Bound states of a tree with seven attractive vertices and one lead

The wires are AB, AD, BC, BE, CF, DG, EH, GI, HK, IJ, KL, LM of length 1. A half-infinite lead starts at I. A continuous ψ has the energy ∫ψ′² + Σαψ(vertex)², with α = −2 at C, D, E and H; α = −1 at A, F and K; α = 0 at B and I; α = 1 at G, J, L and M. Count the levels λ = −κ² below the continuum, and bound them.

Bounds on λ and κ are rounded outwards (lower ones down, upper ones up), and for the supersolution κ coth κℓ is rounded down and κ/sinh κℓ up. Percentages and factors come from the printed bounds, and are rounded up.

For given vertex values, named after the vertices, the least energy is approached with ψ linear on the wires and nearly constant on the leads:

A² + 3B² + 3G² + 2I² + 2J² + K² + 3L² + 2M² − 2AB − 2AD − 2BC − 2BE − 2CF − 2DG − 2EH − 2GI − 2HK − 2IJ − 2KL − 2LM
= 2(J − I/2)² + (3/2)(I − 2G/3)² + (7/3)(G − 3D/7)² − (3/7)(D + 7A/3)² + (10/3)(A − 3B/10)² + 2(M − L/2)² + (5/2)(L − 2K/5)² + (3/5)(K − 5H/3)² − (5/3)(H + 3E/5)² + (3/5)(E − 5B/3)² + (31/30)(B − 30C/31)² − (30/31)(C + 31F/30)² + (31/30)F².

With three negative squares, there are exactly three negative levels.

Cutting every wire at its midpoint lowers all levels, and forcing ψ = 0 at a vertex's neighbours raises the lowest. Either way, each attractive vertex is left at the centre of a star, whose κ solves one equation.

vertex | cut star | pinned star
A, K | κ[2 tanh(κ/2)] = 1, κ ≤ 1.044 | unbound: Σ1/ℓ = 2 ≥ 1
C, D, E, H | κ[2 tanh(κ/2)] = 2, κ ≤ 1.544 | unbound: Σ1/ℓ = 2 ≥ 2
F | κ[tanh(κ/2)] = 1, κ ≤ 1.544 | unbound: Σ1/ℓ = 1 ≥ 1

So λ₁ ≥ −2.39. No pinned star binds, though the network does.

For given vertex values, the least energy plus κ²∫ψ² is a quadratic form. Its matrix Q has the diagonal α + κ×(leads) + Σκ coth κℓ and the off-diagonals −κ/sinh κℓ. At κ = 1.39, (κ coth κℓ, κ/sinh κℓ) is (1.573, 0.739) for ℓ = 1. Rounded down and applied to (5, 10, 40, 4, 17, 52, 1, 15, 1, 1, 6, 2, 1), Q gives

A: 2.146×5 − 0.739×(10 + 4) = 0.384
B: 4.719×10 − 0.739×(5 + 40 + 17) = 1.372
C: 1.146×40 − 0.739×(10 + 52) = 0.022
D: 1.146×4 − 0.739×(5 + 1) = 0.15
E: 1.146×17 − 0.739×(10 + 15) = 1.007
F: 0.573×52 − 0.739×40 = 0.236
G: 4.146×1 − 0.739×(4 + 1) = 0.451
H: 1.146×15 − 0.739×(17 + 6) = 0.193
I: 4.536×1 − 0.739×(1 + 1) = 3.058
J: 2.573×1 − 0.739×1 = 1.834
K: 2.146×6 − 0.739×(15 + 2) = 0.313
L: 4.146×2 − 0.739×(6 + 1) = 3.119
M: 2.573×1 − 0.739×2 = 1.095

Such a positive vector with no negative row (a supersolution) makes Q positive semidefinite, so λ₁ ≥ −1.9321. In general Q has one negative pivot for each level below −κ². Take the pivots from A to M.

At κ = 1.382 they are 2.14, 4.45, 1.01, 0.862, 0.995, 0.017, 3.44, 0.294, 4.35, 2.44, 0.268, 2.09, 2.31, and at 1.381 the negative one is K's −0.13, so −1.9100 ≤ λ₁ ≤ −1.9071.
At κ = 1.28 they are 1.99, 4.18, 0.847, 0.665, 0.817, −0.234, 3.11, 0.329, 4.08, 2.35, 0.179, 0.662, 1.60, and at 1.279 the negative ones are F's −0.24 and M's −0.75, so −1.6384 ≤ λ₂ ≤ −1.6358.
At κ = 1.037 they are 1.67, 3.58, 0.473, 0.176, 0.278, −2.21, −0.103, 3.43, 1.96, 1.97, 0.387, 1.84, 1.95, and at 1.036 the negative ones are F's −2.3, G's −0.15 and K's −0.097, so −1.0754 ≤ λ₃ ≤ −1.0732.

Against those upper bounds, κ² of the deepest cut stars overstates the binding energies by at most 26%, 46% and a factor of 2.3, and the supersolution, with κ set just above the numerical ground state's, overstates the first by at most 1.4%.

With R the inverse of the zero-energy form's matrix, changing one α by −1/Rᵥᵥ makes that form singular, and a level passes through zero.

vertex | α | Rᵥᵥ | the count becomes
A | −1 | 12/31 | 4 for α < −43/12 ≈ −3.58
B | 0 | 30/31 | 4 for α < −31/30 ≈ −1.03
C | −2 | 0 | 3 for every α
D | −2 | −7/31 | 2 for α ≥ 17/7 ≈ 2.43
E | −2 | 135/31 | 4 for α < −301/135 ≈ −2.23
F | −1 | 30/31 | 4 for α < −61/30 ≈ −2.03
G | 1 | 12/31 | 4 for α < −19/12 ≈ −1.58
H | −2 | 30/31 | 4 for α < −91/30 ≈ −3.03
I | 0 | 26/31 | 4 for α < −31/26 ≈ −1.19
J | 1 | 22/31 | 4 for α < −9/22 ≈ −0.409
K | −1 | 135/31 | 4 for α < −166/135 ≈ −1.23
L | 1 | 34/31 | 4 for α < 3/34 ≈ 0.0882
M | 1 | 24/31 | 4 for α < −7/24 ≈ −0.292